Delsarte–Yudin bounds for 5 particles on the sphere S³ with the flat-topped repulsion exp(−(r/1.2)³)

N = 5 classical particles lie on the unit sphere in ℝ⁴, and r is the chord between two. The energy E sums exp(−(r/1.2)³) over all 10 pairs, and E₀ is its minimum. Particles may coincide.

Bounds, including those on the energy's second difference in N, are rounded outwards (lower ones down, upper ones up). Gaps and the slack on the trial come from the printed bounds.

Write exp(−(r/1.2)³) as f(t), with t = x·y = 1 − r²/2. The zonal polynomials of S³ are P₁ = t, P₂ = (4t² − 1)/3, P₃ = 2t³ − t, P₄ = (16t⁴ − 12t² + 1)/5, P₅ = (16t⁵ − 16t³ + 3t)/3, … By the addition theorem, each structure factor S_k = 1 + (2/5) Σ_pairs P_k(t) is a sum of squares. For h = Σ c_k P_k,
E = 12.5 c₀ − 2.5 h(1) + Σ_pairs (f − h) + 2.5 Σ_(k≥1) c_k S_k,
so E₀ ≥ 12.5 c₀ − 2.5 h(1) if h ≤ f and c₁, c₂, … ≥ 0. Numerically f = 0.296 + 0.517 P₁ + 0.274 P₂ + 0.0116 P₃ − 0.0535 P₄ − 0.0297 P₅ − 0.00869 P₆ + … The negative P₄ term rules out h = f.

Linear programs find h, and interval arithmetic proves h ≤ f. The dual optimum (uncertified) gives a particle w partners at each contact point t, and its first negative S_k shows the least degree worth trying next.
degree | t (w) with w ≥ 0.01 | f(t) | lower bound | next S_k ≤ −0.002 (k ≤ 20) | seconds
1 | −0.25 (4) | 0.102 | 1.0151717 | – | 0.04

The best of 300 descents has, numerically, the same distances around every particle. Its pairs lie at t = −1/4 (×10), where f = 0.1015. Its S_k start 0, 0, 1.9, 1.3, 0.31, 1.1. Its verified energy gives 1.0151717 ≤ E₀ ≤ 1.0151718. Relative to the upper bound, the gap is under 0.0001% at degree 1.

A short certificate is exactly
h = 0.17119 + 0.2787 P₁,
with h ≤ f proved on 12 subintervals. It has h(1) = 0.44989 against f(1) = 1, so E₀ ≥ 1.0151500. Its slack on the trial is 2.18×10⁻⁵. From unrounded values, the S_k supply under 0.1% of that. The table shares out the rest, assigning the trial's pairs to the nearest local minimum of f − h.
t | P₁ | f | h | pairs | share of slack
−0.25 | −0.25 | 0.10152 | 0.10152 | 10 | over 99.9%
1 | 1 | 1.00000 | 0.44989 | 0 | 0%

The same h gives E₀ ≥ 0.085595N² − 0.224945N for every N.
N | lower | upper
3 | 0.0955 | 0.1484
4 | 0.4697 | 0.4828
5 | 1.0151500 | 1.0151718
6 | 1.731 | 2.049
7 | 2.619 | 3.282
With the best bounds for 5, this puts E₀(6) − 2E₀(5) + E₀(4) between 0.17 and 0.51.